A sum of squares for an Anderson impurity model on the complete bipartite graph of 2 + 4 sites

The operator cᵢσ removes an electron of spin σ, with nᵢσ = c†ᵢσcᵢσ and nᵢ = nᵢ↑ + nᵢ↓. Summing over both spins, over all sites and over the bonds 1–3, 1–4, 1–5, 1–6, 2–3, 2–4, 2–5, 2–6, H = −Σ t(c†ᵢσcⱼσ + h.c.) + Σ U nᵢ↑nᵢ↓ + Σ ε nᵢ. There are N particles. Enclose the lowest eigenvalue E₀ for
  (a) t = 1; U = 8 on site 1 and 0 elsewhere; ε = −3 on site 1 and 0 elsewhere; N = 7
  (b) t = 2; U = 2 on site 1 and 0 elsewhere; ε = −1 on site 1 and 0 elsewhere; N = 2

Bounds are rounded outwards (lower ones down, upper ones up). Unless stated otherwise, percentages come from the rounded numbers as printed.

(a) The aim is to write the energy as a constant plus squares A†A, whose means cannot be negative. H is unchanged by complex conjugation, ↑ ↔ ↓ and the site permutations (3 4 5 6) and (3 4). Average the ground state over the group that these generate, and write ≃ between operators that then have equal means. Then H ≃ −6n₁↑ − 16c†₁↑c₃↑ − 16c†₂↑c₃↑ + 8n₁↑n₁↓. Take
  A₁ = 3c₁↑ + 4c₂↑ − 3c₃↑ − 3c₄↑ − 3c₅↑ − 3c₆↑ + n₁↓c₁↑
    A₁†A₁ = 9n₁↑ + 16n₂↑ + 9n₃↑ + 9n₄↑ + 9n₅↑ + 9n₆↑ + 7n₁↑n₁↓ + (12c†₁↑c₂↑ − 9c†₁↑c₃↑ − 9c†₁↑c₄↑ − 9c†₁↑c₅↑ − 9c†₁↑c₆↑ − 12c†₂↑c₃↑ − 12c†₂↑c₄↑ − 12c†₂↑c₅↑ − 12c†₂↑c₆↑ + 9c†₃↑c₄↑ + 9c†₃↑c₅↑ + 9c†₃↑c₆↑ + 9c†₄↑c₅↑ + 9c†₄↑c₆↑ + 9c†₅↑c₆↑ + 4n₁↓c†₁↑c₂↑ − 3n₁↓c†₁↑c₃↑ − 3n₁↓c†₁↑c₄↑ − 3n₁↓c†₁↑c₅↑ − 3n₁↓c†₁↑c₆↑ + h.c.) ≃ 9n₁↑ + 16n₂↑ + 36n₃↑ + 24c†₁↑c₂↑ − 72c†₁↑c₃↑ − 96c†₂↑c₃↑ + 108c†₃↑c₄↑ + 7n₁↑n₁↓ + 8n₁↑c†₁↓c₂↓ − 24n₁↑c†₁↓c₃↓
  A₂ = 3c†₁↑ − c†₂↑ − 3n₁↓c†₁↑
    A₂†A₂ = 10 − 9n₁↑ − 9n₁↓ − n₂↑ + 9n₁↑n₁↓ + (3c†₁↑c₂↑ − 3n₁↓c†₁↑c₂↑ + h.c.) ≃ 10 − 18n₁↑ − n₂↑ + 6c†₁↑c₂↑ + 9n₁↑n₁↓ − 6n₁↑c†₁↓c₂↓
  A₃ = 5c†₁↑ + 4c†₂↑ + 3c†₃↑ + 3c†₄↑ + 3c†₅↑ + 3c†₆↑ − n₁↓c†₁↑
    A₃†A₃ = 77 − 25n₁↑ − 9n₁↓ − 16n₂↑ − 9n₃↑ − 9n₄↑ − 9n₅↑ − 9n₆↑ + 9n₁↑n₁↓ − (20c†₁↑c₂↑ + 15c†₁↑c₃↑ + 15c†₁↑c₄↑ + 15c†₁↑c₅↑ + 15c†₁↑c₆↑ + 12c†₂↑c₃↑ + 12c†₂↑c₄↑ + 12c†₂↑c₅↑ + 12c†₂↑c₆↑ + 9c†₃↑c₄↑ + 9c†₃↑c₅↑ + 9c†₃↑c₆↑ + 9c†₄↑c₅↑ + 9c†₄↑c₆↑ + 9c†₅↑c₆↑ − 4n₁↓c†₁↑c₂↑ − 3n₁↓c†₁↑c₃↑ − 3n₁↓c†₁↑c₄↑ − 3n₁↓c†₁↑c₅↑ − 3n₁↓c†₁↑c₆↑ + h.c.) ≃ 77 − 34n₁↑ − 16n₂↑ − 36n₃↑ − 40c†₁↑c₂↑ − 120c†₁↑c₃↑ − 96c†₂↑c₃↑ − 108c†₃↑c₄↑ + 9n₁↑n₁↓ + 8n₁↑c†₁↓c₂↓ + 24n₁↑c†₁↓c₃↓
  A₄ = n₁↑n₁↓
    A₄² = n₁↑n₁↓
Let W = 3A₁†A₁ + 8A₂†A₂ + 3A₃†A₃ + 168A₄², and compare it with the energy term by term:
operator | coefficient in W | in 36H
c†₁↑c₃↑ | 3·(−72) + 3·(−120) = −576 | −576
c†₂↑c₃↑ | 3·(−96) + 3·(−96) = −576 | −576
n₁↑n₁↓ | 3·7 + 8·9 + 3·9 + 168 = 288 | 288
n₁↑ | 3·9 + 8·(−18) + 3·(−34) = −219 | −216
c†₁↑c₂↑ | 3·24 + 8·6 + 3·(−40) = 0 | 0
n₂↑ | 3·16 + 8·(−1) + 3·(−16) = −8 | 0
n₁↑c†₁↓c₂↓ | 3·8 + 8·(−6) + 3·8 = 0 | 0
n₃↑ | 3·36 + 3·(−36) = 0 | 0
c†₃↑c₄↑ | 3·108 + 3·(−108) = 0 | 0
n₁↑c†₁↓c₃↓ | 3·(−24) + 3·24 = 0 | 0
1 | 8·10 + 3·77 = 311 | 0
So 36H ≃ W − 311 + 3n₁↑ + 8n₂↑. As ⟨W⟩ ≥ 0 and products of n's have means in [0, 1] and the other terms in [−½, ½], E₀ ≥ −311/36 ≥ −8.6389.

For an upper bound, take the product (unnormalized; a ket lists its sites' occupations 0, ↑, ↓ or 2, and its own creation operators stand in the order of those sites, ↑ before ↓):
  |220⟩ − |2↑↓⟩ + |2↓↑⟩ + |202⟩ + 3|↑2↓⟩ + 3|↑↓2⟩ − 3|↓2↑⟩ − 3|↓↑2⟩ + 3|022⟩ on sites 1, 3 and 6, with ⟨c†₁↑c₃↑⟩ = ⟨c†₁↓c₃↓⟩ = ⟨c†₁↑c₆↑⟩ = ⟨c†₁↓c₆↓⟩ = 15/49, ⟨n₁↑n₁↓⟩ = 4/49, ⟨n₁↑⟩ = ⟨n₁↓⟩ = 22/49
  3|2↑0⟩ − 3|20↑⟩ − 2|↑20⟩ − 2|↑↑↓⟩ − 2|↑↓↑⟩ + 2|↑02⟩ + 4|↓↑↑⟩ − 3|02↑⟩ + 3|0↑2⟩ on sites 2, 4 and 5, with ⟨c†₂↑c₄↑⟩ = ⟨c†₂↓c₄↓⟩ = ⟨c†₂↑c₅↑⟩ = ⟨c†₂↓c₅↓⟩ = 6/17
The blocks are created one after another. Between two of them, hopping has mean 0, and densities are independent. This gives −8·(15/49) − 8·(6/17) = −4392/833 from the hopping, 8·(4/49) = 32/49 from the interaction and −6·(22/49) = −132/49 from the site terms. So ⟨H⟩ = −6092/833 ≤ −7.3133.

Hence −8.6389 ≤ E₀ ≤ −7.3133, a gap of 25% of the energy that the trial state gains by hopping (5.273). Numerically (uncertified) E₀ ≈ −7.7719, so the lower bound has 65% of the slack.

(b) Average as before. Then H ≃ −2n₁↑ − 32c†₁↑c₃↑ − 32c†₂↑c₃↑ + 2n₁↑n₁↓. Take
  A₁ = 4n₃↓ − 3c†₃↓c₂↓ (a G condition, as squares of one-body operators are called)
    A₁†A₁ = 9n₂↓ + 16n₃↓ − 9n₂↓n₃↓ − (12c†₂↓c₃↓ + h.c.) ≃ 9n₂↑ + 16n₃↑ − 24c†₂↑c₃↑ − 9n₂↑n₃↑
  A₂ = 5n₅↓ − 3c†₅↓c₁↓ (a G condition)
    A₂†A₂ = 9n₁↓ + 25n₅↓ − 9n₁↓n₅↓ − (15c†₁↓c₅↓ + h.c.) ≃ 9n₁↑ + 25n₃↑ − 30c†₁↑c₃↑ − 9n₁↑n₃↑
  (Σn − 2) ≃ −2 + 2n₁↑ + 2n₂↑ + 8n₃↑, whose mean is 0
Let W = 24A₁†A₁ + 19A₂†A₂ − 108(Σn − 2):
operator | in W | in 18H
c†₁↑c₃↑ | 19·(−30) = −570 | −576
c†₂↑c₃↑ | 24·(−24) = −576 | −576
n₁↑n₁↓ | 0 | 36
n₁↑ | 19·9 − 108·2 = −45 | −36
n₃↑ | 24·16 + 19·25 − 108·8 = −5 | 0
n₂↑ | 24·9 − 108·2 = 0 | 0
n₂↑n₃↑ | 24·(−9) = −216 | 0
n₁↑n₃↑ | 19·(−9) = −171 | 0
1 | −108·(−2) = 216 | 0
So 18H ≃ W − 216 + 9n₁↑ + 5n₃↑ − 6c†₁↑c₃↑ + 36n₁↑n₁↓ + 171n₁↑n₃↑ + 216n₂↑n₃↑. Thus E₀ ≥ (−216 − 3)/18 = −73/6 ≥ −12.1667.

For an upper bound, fill the orbital (3, 3, 2, 2, 2, 2) with both spins. Then γᵢⱼ = ⟨c†ᵢcⱼ⟩ for one spin is the sum of vᵢvⱼ/|v|² over the orbitals v, so γ₁₁ = γ₂₂ = 9/34, γ₃₃ = γ₄₄ = γ₅₅ = γ₆₆ = 2/17, γ₁₃ = γ₁₄ = γ₁₅ = γ₁₆ = γ₂₃ = γ₂₄ = γ₂₅ = γ₂₆ = 3/17. By Wick's theorem, ⟨nᵢnⱼ⟩ = γᵢᵢγⱼⱼ − γᵢⱼ², without the last term for opposite spins, so ⟨n₁↑n₁↓⟩ = 81/1156. This gives −64·(3/17) = −192/17 from the hopping, 2·(81/1156) = 81/578 from the interaction and −2·(9/34) = −9/17 from the site terms. So ⟨H⟩ = −6753/578 ≤ −11.6833.

Hence −12.1667 ≤ E₀ ≤ −11.6833, a gap of 4.3% of the energy that the trial state gains by hopping (11.294). Numerically E₀ ≈ −11.7128, so the lower bound has 94% of the slack. Of the unrounded lower bound's slack in the ground state, in shares rounded to add up, the squares in turn hold 1%, 9%, and the leftover terms 90%.